A lower bound worked in full for ClSS with S1–S2 at 3.3 Å, (5e, 4o)

The model geometry is Cs, with these bond lengths in Å: S1–S2 1.92; S2–Cl 2.11. Angle: Cl–S2–S1 111°. From there S1–S2 is set to 3.3 Å, the pieces moving rigidly. H is the Coulomb Hamiltonian of 5 electrons in the 4 natural orbitals of a ²A″ CASSCF/cc-pVDZ solution, with 22 inner orbitals (18 a′, 4 a″) kept full.

Orbitals (Cs labels; main atomic weights):
1 (a″): S2 3pπ
2 (a′): σ(S1–S2); S1 3p 49%, S2 3p 48%
3 (a″): S1 3pπ
4 (a′): σ*(S1–S2); S1 3p 50%, S2 3p 47%

With E_pq = Σ_σ a†_pσ a_qσ, and leaving out the constant energy of the nuclei and inner orbitals, H = Σ h_pq E_pq + ½ Σ (pq|rs)(E_pq E_rs − δ_qr E_ps). The integrals below, rounded to whole millihartrees (mEh), define this finite model, whose lower bounds say nothing about the continuum. Those not related to them by permutation symmetry are zero.
h₁₁ = −1586, h₂₂ = −1520, h₃₃ = −1350, h₄₄ = −1469, h₁₃ = −3, h₂₄ = 111
(11|11) = 461, (22|22) = 320, (33|33) = 483, (44|44) = 331, (11|22) = 286, (11|33) = 153, (11|44) = 290, (22|33) = 291, (22|44) = 324, (33|44) = 299
(12|12) = 13, (13|13) = 1, (14|14) = 13, (23|23) = 13, (24|24) = 151, (34|34) = 14
(11|13) = 12, (11|24) = −126, (12|14) = −12, (12|23) = −1, (12|34) = −1, (13|24) = −9, (13|33) = −11, (22|24) = 3, (23|34) = 13, (24|33) = 135, (24|44) = 5

Enclose its lowest doublet energy E by a trial state and a certificate short enough to check.

Energy bounds are rounded outwards (lower ones down, upper ones up), and floors on eigenvalues and the certificate's constant are rounded down. Gaps come from the printed energies.

The determinant Φ with occupations |2210⟩ has E₀ = 2h₁₁ + 2h₂₂ + h₃₃ + (11|11) + (22|22) + 4(11|22) + 2(11|33) + 2(22|33) − 2(12|12) − (13|13) − (23|23) = −4789. These orthogonal functions have its spin:
E₄₂²Φ/2, with coupling to Φ (24|24) = 151, lies −2h₂₂ + 2h₄₄ − (22|22) + (44|44) − 4(11|22) + 4(11|44) − 2(22|33) + 2(33|44) + 2(12|12) − 2(14|14) + (23|23) − (34|34) = 144 above it
E₃₂E₄₃Φ, with squared norm 2 and coupling to Φ −h₂₄ − 2(11|24) + (12|14) − (22|24) + 2(23|34) − (24|33) = 17
On Φ and these, H − E₀ has the lower triangle [0; 151, 144; 17, −24, 29]. The coefficients 1, −0.64, −0.14 give E ≤ −4789 − 142.79/1.4488 ≤ −4887.55. Full CI, which is numerically exact, gives E ≤ −4893.829, so the correlation energy E₀ − E is 104.829 mEh.

On 5 electrons, H is a sum over pairs of K = (h + h′)/4 + v, where h and h′ act on the pair's two electrons and v is their repulsion. A doublet has on average 4 singlet and 6 triplet pairs. Each costs at least K's lowest eigenvalue for its spin (the D condition). The normalized pair 11 has 2×(−1586)/4 + 461 = −332.0, and 12 has (−1586 − 1520)/4 + 286 ± 13. Here are K's blocks, as rounded lower triangles, each with a floor on its eigenvalues that was proved by exact elimination.
Singlet 11, 13, 22, 24, 33, 44: [−332.0; 15.9, −580.0; 13.0, −1.4, −440.0; −17.0, −1.0, 43.5, −272.3; 1.0, −16.6, 13.0, 18.4, −192.0; 13.0, 0, 151.0, 46.3, 14.0, −403.5] ≥ −581.9
Singlet 12, 14, 23, 34: [−477.5; −110.3, −460.8; −1.8, −10.0, −413.5; −9.0, −0.8, 175.8, −391.8] ≥ −580.8
Triplet 12, 14, 23, 34: [−503.5; −86.3, −486.8; −0.3, 8.0, −439.5; −9.0, −0.8, −149.8, −419.8] ≥ −582.7
Triplet 13, 24: [−582.0; −1.0, −574.3] ≥ −582.2
So E ≥ −4×581.9 − 6×582.7 = −5823.8, a gap of 887% of the correlation energy.

Holes give the Q condition. The full shell has the Fock elements F₁₁ = −1586 + 461 + 2×286 − 13 + 2×153 − 1 + 2×290 − 13 = 306, F₂₂ = −1520 + 320 + 2×286 − 13 + 2×291 − 13 + 2×324 − 151 = 425, F₃₃ = −1350 + 483 + 2×153 − 1 + 2×291 − 13 + 2×299 − 14 = 591, F₄₄ = −1469 + 331 + 2×290 − 13 + 2×324 − 151 + 2×299 − 14 = 510, F₁₃ = −1 and F₂₄ = 136, and the energy tr(h + F) = −4093. Its 3 holes have −F for h and the same repulsion, and form 1.5 singlet and 1.5 triplet pairs.
Singlet 11, 13, 22, 24, 33, 44: [155.0; 17.7, −294.5; 13.0, −1.4, −105.0; −17.0, −1.0, −91.9, 7.5; 1.0, −14.8, 13.0, 18.4, −108.0; 13.0, 0, 151.0, −89.1, 14.0, −179.0] ≥ −298.8
Singlet 12, 14, 23, 34: [−66.5; −206.0, −105.0; −0.5, −10.0, −204.0; −9.0, 0.5, 80.0, −237.5] ≥ −302.8
Triplet 12, 14, 23, 34: [−92.5; −182.0, −131.0; −1.5, 8.0, −230.0; −9.0, 0.5, −54.0, −265.5] ≥ −305.2
Triplet 13, 24: [−296.5; −1.0, −294.5] ≥ −297.0
So E ≥ −4093 − 1.5×302.8 − 1.5×305.2 = −5005.0, a gap of 106%.

Subtracting squares first does better. Let γ_pq = ⟨E_pq⟩ and Γ_pq,rs = Σ_στ ⟨a†_pσ a†_qτ a_sτ a_rσ⟩ = Γ_qp,sr = Γ_rs,pq in a real state, so that ⟨H⟩ = Σ h_pq γ_pq + ½ Σ (pr|qs) Γ_pq,rs. ‖B‖² is ⟨B†B⟩ summed over any spin components, P†_pq = a†_p↑a†_q↓ + a†_q↑a†_p↓ (one term if p = q), and T†_pq creates a normalized triplet pair.
s₁ = ‖E₃₃ + 0.91E₂₄ − 0.55E₁₁ + 0.54E₄₂‖² = 0.3025γ₁₁ + 0.2916γ₂₂ + γ₃₃ + 0.8281γ₄₄ + 0.3025Γ₁₁,₁₁ − 1.1Γ₁₃,₁₃ + 1.1197Γ₂₄,₄₂ + Γ₃₃,₃₃ − 1.595Γ₁₂,₁₄ + 0.9828Γ₂₂,₄₄ + 2.9Γ₂₃,₄₃
s₂ = ‖P†₁₁ − 0.24P†₂₄‖² = 1.1152 − γ₁₁ − 0.0576γ₂₂ − 0.0576γ₄₄ + 0.5Γ₁₁,₁₁ + 0.0576Γ₂₄,₂₄ + 0.0576Γ₂₄,₄₂ − 0.48Γ₁₁,₂₄
s₃ = ‖E₂₄ + 0.59E₄₂ − 0.55E₁₃ − 0.42E₃₁‖² = 0.1764γ₁₁ + 0.3481γ₂₂ + 0.3025γ₃₃ + γ₄₄ + 0.4789Γ₁₃,₃₁ + 1.3481Γ₂₄,₄₂ + 0.462Γ₁₁,₃₃ − 1.489Γ₁₂,₃₄ − 1.5956Γ₁₄,₃₂ + 1.18Γ₂₂,₄₄
s₄ = ‖P†₁₁ + 0.17P†₁₃‖² = 1.0578 − 1.0289γ₁₁ − 0.0289γ₃₃ − 0.34γ₁₃ + 0.5Γ₁₁,₁₁ + 0.0289Γ₁₃,₁₃ + 0.0289Γ₁₃,₃₁ + 0.34Γ₁₁,₁₃
s₅ = ‖P†₁₂ − 0.95P†₁₄‖² = 3.805 − 1.9025γ₁₁ − γ₂₂ − 0.9025γ₄₄ + 1.9γ₂₄ + Γ₁₂,₁₂ + Γ₁₂,₂₁ + 0.9025Γ₁₄,₁₄ + 0.9025Γ₁₄,₄₁ − 1.9Γ₁₂,₁₄ − 1.9Γ₁₂,₄₁
s₆ = ‖T†₂₄ − 0.17T†₁₃‖² = 3.0867 − 0.04335γ₁₁ − 1.5γ₂₂ − 0.04335γ₃₃ − 1.5γ₄₄ + 0.01445Γ₁₃,₁₃ − 0.01445Γ₁₃,₃₁ + 0.5Γ₂₄,₂₄ − 0.5Γ₂₄,₄₂ − 0.17Γ₁₃,₂₄ + 0.17Γ₁₃,₄₂
s₇ = ‖E₂₄ + 0.62E₂₂ + 0.48E₄₂ − 0.48E₁₁‖² = 0.2304γ₁₁ + 0.6148γ₂₂ + γ₄₄ + 1.24γ₂₄ + 0.2304Γ₁₁,₁₁ − 0.5952Γ₁₂,₁₂ + 0.3844Γ₂₂,₂₂ + 1.2304Γ₂₄,₄₂ − 1.4208Γ₁₂,₁₄ + 1.8352Γ₂₂,₂₄ + 0.96Γ₂₂,₄₄
s₈ = ‖E₂₄ + 0.83E₄₄ + 0.73E₄₂ − 0.37E₁₁‖² = 0.1369γ₁₁ + 0.5329γ₂₂ + 1.6889γ₄₄ + 1.2118γ₂₄ + 0.1369Γ₁₁,₁₁ − 0.6142Γ₁₄,₁₄ + 1.5329Γ₂₄,₄₂ + 0.6889Γ₄₄,₄₄ − 1.2802Γ₁₂,₁₄ + 1.46Γ₂₂,₄₄ + 2.8718Γ₂₄,₄₄
s₉ = ‖T†₁₃ + 0.17T†₂₄‖² = 3.0867 − 1.5γ₁₁ − 0.04335γ₂₂ − 1.5γ₃₃ − 0.04335γ₄₄ + 0.5Γ₁₃,₁₃ − 0.5Γ₁₃,₃₁ + 0.01445Γ₂₄,₂₄ − 0.01445Γ₂₄,₄₂ + 0.17Γ₁₃,₂₄ − 0.17Γ₁₃,₄₂
s₁₀ = ‖P†₁₄ + 0.95P†₁₂‖² = 3.805 − 1.9025γ₁₁ − 0.9025γ₂₂ − γ₄₄ − 1.9γ₂₄ + 0.9025Γ₁₂,₁₂ + 0.9025Γ₁₂,₂₁ + Γ₁₄,₁₄ + Γ₁₄,₄₁ + 1.9Γ₁₂,₁₄ + 1.9Γ₁₂,₄₁

In ⟨H⟩ − 101s₁ − 87.2s₂ − 9s₃ − 51s₄ − 16s₅ − 16.5s₆ − 8s₇ − 6s₈ − 11.1s₉ − 3s₁₀, these coefficients change:
constant: −1.1152×87.2 − 1.0578×51 − 3.805×16 − 3.0867×16.5 − 3.0867×11.1 − 3.805×3 ≥ −308.69
γ₁₁: −1586 − 0.3025×101 + 87.2 − 0.1764×9 + 1.0289×51 + 1.9025×16 + 0.04335×16.5 − 0.2304×8 − 0.1369×6 + 1.5×11.1 + 1.9025×3 ≈ −1427.62
γ₂₂: −1520 − 0.2916×101 + 0.0576×87.2 − 0.3481×9 + 16 + 1.5×16.5 − 0.6148×8 − 0.5329×6 + 0.04335×11.1 + 0.9025×3 ≈ −1511.74
γ₃₃: −1350 − 101 − 0.3025×9 + 0.0289×51 + 0.04335×16.5 + 1.5×11.1 ≈ −1434.88
γ₄₄: −1469 − 0.8281×101 + 0.0576×87.2 − 9 + 0.9025×16 + 1.5×16.5 − 8 − 1.6889×6 + 0.04335×11.1 + 3 ≈ −1532.08
γ₁₃: −6 + 0.34×51 = 11.34
γ₂₄: 222 − 1.9×16 − 1.24×8 − 1.2118×6 + 1.9×3 ≈ 180.11
Γ₁₁,₁₁: 230.5 − 0.3025×101 − 0.5×87.2 − 0.5×51 − 0.2304×8 − 0.1369×6 ≈ 128.18
Γ₁₂,₁₂: 286 − 16 + 0.5952×8 − 0.9025×3 ≈ 272.05
Γ₁₂,₂₁: 13 − 16 − 0.9025×3 ≈ −5.71
Γ₁₃,₁₃: 153 + 1.1×101 − 0.0289×51 − 0.01445×16.5 − 0.5×11.1 ≈ 256.84
Γ₁₃,₃₁: 1 − 0.4789×9 − 0.0289×51 + 0.01445×16.5 + 0.5×11.1 ≈ 1
Γ₁₄,₁₄: 290 − 0.9025×16 + 0.6142×6 − 3 ≈ 276.25
Γ₁₄,₄₁: 13 − 0.9025×16 − 3 = −4.44
Γ₂₂,₂₂: 160 − 0.3844×8 ≈ 156.92
Γ₂₄,₂₄: 324 − 0.0576×87.2 − 0.5×16.5 − 0.01445×11.1 ≈ 310.57
Γ₂₄,₄₂: 151 − 1.1197×101 − 0.0576×87.2 − 1.3481×9 + 0.5×16.5 − 1.2304×8 − 1.5329×6 + 0.01445×11.1 ≈ 10.12
Γ₃₃,₃₃: 241.5 − 101 = 140.5
Γ₄₄,₄₄: 165.5 − 0.6889×6 ≈ 161.37
Γ₁₁,₁₃: 24 − 0.34×51 = 6.66
Γ₁₁,₂₄: −24 + 0.48×87.2 ≈ 17.86
Γ₁₁,₃₃: 1 − 0.462×9 ≈ −3.16
Γ₁₂,₁₄: −252 + 1.595×101 + 1.9×16 + 1.4208×8 + 1.2802×6 − 1.9×3 ≈ −47.16
Γ₁₂,₃₄: −18 + 1.489×9 ≈ −4.6
Γ₁₂,₄₁: −24 + 1.9×16 − 1.9×3 = 0.7
Γ₁₃,₂₄: −2 + 0.17×16.5 − 0.17×11.1 ≈ −1.08
Γ₁₃,₄₂: −0.17×16.5 + 0.17×11.1 ≈ −0.92
Γ₁₄,₃₂: −18 + 1.5956×9 ≈ −3.64
Γ₂₂,₂₄: 6 − 1.8352×8 ≈ −8.68
Γ₂₂,₄₄: 151 − 0.9828×101 − 1.18×9 − 0.96×8 − 1.46×6 ≈ 24.68
Γ₂₃,₄₃: 270 − 2.9×101 = −22.9
Γ₂₄,₄₄: 10 − 2.8718×6 ≈ −7.23
Sharing each, unrounded, among its equal moments gives new integrals, and a new K.
Singlet 11, 13, 22, 24, 33, 44: [−457.44; 6.71, −457.78; 13.00, −1.41, −442.02; 12.63, −1.00, 25.70, −440.26; −3.16, −13.55, 13.00, 18.38, −436.44; 13.00, 0, 24.68, 26.73, 14.00, −443.31] ≥ −469.13
Singlet 12, 14, 23, 34: [−468.49; −0.72, −468.12; 0.42, −2.82, −432.66; −2.30, 1.42, 24.06, −428.74] ≥ −469.12
Triplet 12, 14, 23, 34: [−457.08; −1.42, −459.24; −2.42, 0.82, −458.66; −2.30, 1.42, 1.94, −456.74] ≥ −460.52
Triplet 13, 24: [−459.79; −0.08, −460.51] ≥ −460.53
So E ≥ −308.69 − 4×469.13 − 6×460.53 = −4948.39, a gap of 52%, and with the short trial state −4948.39 ≤ E ≤ −4887.55.

What each square buys, with the weights optimized afresh each time:
square | E ≥ with those up to it | E ≥ with all but it
s₁ | −5198 | −5763
s₂ | −5062.5 | −4988.5
s₃ | −5050.9 | −4988.6
s₄ | −5027.2 | −4985.3
s₅ | −4998.4 | −4989.8
s₆ | −4985.8 | −4969.8
s₇ | −4974.3 | −4975.8
s₈ | −4966.0 | −4965.7
s₉ | −4952.0 | −4958.1
s₁₀ | −4944.8 | −4952.0

A semidefinite program over all squares of aa, a†a† and a†a (DQG) certifies −4896.10 (a gap of 2.2%, in 0.03 s). Adding T1 and T2′, the sums of two squares of cubic operators whose three-electron terms cancel, gives −4893.840 (a gap of 0.010%, in 0.08 s).